When does the finite-range well (1 − √r)² first bind in two dimensions, |m| = 1? Pointwise and averaged bounds

Take H = −∇² − g v(r) (ħ = 1, mass ½) in the continuum in two dimensions, with v(r) = (1 − √r)² for r < 1 and v = 0 beyond. Bound states with |m| = 1 appear at g = g₁, g₂, …. Write the radial function at zero energy as r f, and bound g₁ by iterating from f₀ = 1. Compare the start 1 − r⁴/3, and the case of |m| = 2.

Bounds are rounded outwards (lower ones down, upper ones up), and Temple's parameter ρ is rounded down. Errors and gaps come from the printed numbers.

Let h = Gf be the bounded solution of −h″ − 3h′/r = v f on r ≤ 1 with h′(1) = −2h(1), which joins on to the radial function 1/r outside. G has a positive kernel and eigenvalues 1/gⱼ, so g₁ lies between the extremes of f/Gf for any positive f (Collatz–Wielandt). Put fₙ₊₁ = Gfₙ.

v f₀ = 1 − 2√r + r
f₁ = 1/60 − r²/8 + 8r^(5/2)/45 − r³/15
f₀/f₁ has its minimum 1/(1/60) = 60 at r = 0, and has its maximum 1/(1/360) = 360 at r = 1.
v f₁ = 1/60 − √r/30 + r/60 − r²/8 + 77r^(5/2)/180 − 197r³/360 + 14r^(7/2)/45 − r⁴/15
f₂ = 269/1425600 − r²/480 + 2r^(5/2)/675 − r³/900 + r⁴/192 − 77r^(9/2)/5265 + 197r⁵/12600 − 56r^(11/2)/7425 + r⁶/720
f₁/f₂ has its minimum (1/60)/(269/1425600) = 23760/269 ≈ 88.327 at r = 0, and has its maximum (1/360)/(11/491400) = 1365/11 ≈ 124.09 at r = 1. Then f₃ and f₄ are found in the same way, but not written out.

G is symmetric, so aᵢ₊ⱼ = ∫₀¹ r³ v fᵢ fⱼ dr depends only on i + j, and each aₖ/aₖ₊₁ is a Rayleigh quotient above g₁.
a₀ = 1/4 − 4/9 + 1/5 = 1/180 ≈ 0.005555556
a₁ = 1/240 − 1/135 + 1/300 − 1/48 + 77/1170 − 197/2520 + 28/675 − 1/120 = 11/245700 ≈ 0.00004477004, a₀/a₁ = 1365/11 ≈ 124.0909
a₂ ≈ 4.0856959×10⁻⁷, a₁/a₂ = 135070848/1232651 ≈ 109.5775
a₃ ≈ 3.8314288×10⁻⁹, a₂/a₃ ≈ 106.6364
a₄ ≈ 3.6182204×10⁻¹¹, a₃/a₄ ≈ 105.8926

Temple's inequality needs a number ρ ≤ g₂. Here Tr G = ∫₀¹ r v dr/2 = 1/60 ≈ 0.016667, so g₁ ≤ a₁/a₂ ≤ 109.6 gives g₂ ≥ 1/(1/60 − 1/109.6) ≥ 132. Likewise Tr G² = 71/712800 ≈ 0.000099607 gives g₂ ≥ 247. With ρ = 247, g₁ ≥ (ρaₖ₊₁ − aₖ)/(ρaₖ₊₂ − aₖ₊₁) if the numerator is positive, and k = 0 gives about 0.00550265/0.0000561466. The row for fₙ gives the extremes of fₙ₋₁/fₙ, and then Temple's lower and Rayleigh's upper bound from the unrounded moments up to a₂ₙ, each pair with its relative gap.

iterate | least ratio | greatest | gap/g₁ | Temple | Rayleigh | gap/g₁
f₁ | 60 | 360 | 284% | 98.0 | 109.6 | 11%
f₂ | 88 | 125 | 35% | 105.33 | 105.90 | 0.54%
f₃ | 99.7 | 109.6 | 9.4% | 105.590 | 105.633 | 0.041%
f₄ | 103.7 | 106.7 | 2.8% | 105.6084 | 105.6119 | 0.0033%

A validated node count gives 105.61000 < g₁ < 105.61001, and g₂ ≈ 367.0. Measured from the middle of that interval, the last step divided the least ratio's error by 3.1 and Rayleigh's by 12. Knowing g₂ ≥ 366 would raise Temple's bound at f₂ to 105.589, and cut its error from 0.27% to 0.020%.

Starting instead from f₀ = 1 − r⁴/3:
v f₀ = 1 − 2√r + r − r⁴/3 + 2r^(9/2)/3 − r⁵/3
f₁ = 67/4095 − r²/8 + 8r^(5/2)/45 − r³/15 + r⁶/144 − 8r^(13/2)/663 + r⁷/189
f₀/f₁ has its minimum 1/(67/4095) = 4095/67 ≈ 61.119 at r = 0, and has its maximum (2/3)/(97/36720) = 24480/97 ≈ 252.37 at r = 1. Then f₂ is found in the same way, but not written out.
a₀ = 1/4 − 4/9 + 1/5 − 1/12 + 8/51 − 2/27 + 1/108 − 4/225 + 1/117 = 3007/596700 ≈ 0.005039383
a₁ ≈ 0.000041854492, a₀/a₁ ≈ 120.4024
a₂ ≈ 3.8393536×10⁻⁷, a₁/a₂ ≈ 109.0144
So a₁/a₂ gives g₁ ≤ 109.1, an error of 3.3% instead of 3.8%, and f₁/f₂ lies between 88 and 123, a gap of 33% instead of 35%.

For |m| = 2, the radial function is r²f, −h″ − 5h′/r = v f with h′(1) = −4h(1), and aᵢ₊ⱼ = ∫₀¹ r⁵ v fᵢ fⱼ dr. From f₀ = 1:
v f₀ = 1 − 2√r + r
f₁ = 1/120 − r²/12 + 8r^(5/2)/65 − r³/21
f₀/f₁ has its minimum 1/(1/120) = 120 at r = 0, and has its maximum 1/(1/2184) = 2184 at r = 1.
v f₁ = 1/120 − √r/60 + r/120 − r²/12 + 113r^(5/2)/390 − 2059r³/5460 + 298r^(7/2)/1365 − r⁴/21
f₂ = 907/21621600 − r²/1440 + r^(5/2)/975 − r³/2520 + r⁴/384 − 226r^(9/2)/29835 + 2059r⁵/245700 − 1192r^(11/2)/285285 + r⁶/1260
f₁/f₂ has its minimum (1/120)/(907/21621600) = 180180/907 ≈ 198.65 at r = 0, and has its maximum (1/2184)/(509/507911040) = 232560/509 ≈ 456.90 at r = 1.
a₀ = 1/6 − 4/13 + 1/7 = 1/546 ≈ 0.001831502
a₁ = 1/720 − 1/390 + 1/840 − 1/96 + 113/3315 − 2059/49140 + 596/25935 − 1/210 = 509/126977760 ≈ 4.008576×10⁻⁶, a₀/a₁ = 232560/509 ≈ 456.8959
a₂ ≈ 1.155814×10⁻⁸, a₁/a₂ = 878903025/2534188 ≈ 346.8184
a₃ ≈ 3.633027×10⁻¹¹, a₂/a₃ ≈ 318.1408
a₄ ≈ 1.179307×10⁻¹³, a₃/a₄ ≈ 308.0646
Tr G³ ≈ 4.0602×10⁻⁸ and g₁ ≤ a₁/a₂ ≤ 346.9 allow ρ = 391. Temple's quotient at f₂ is about (2.64699×10⁻⁹)/(9.78063×10⁻¹²), so the moments give 270 ≤ g₁ ≤ 308.1, while f₁/f₂ lies between 198 and 457. These gaps are 13% and 86% of the node count's g₁ ≈ 301.1.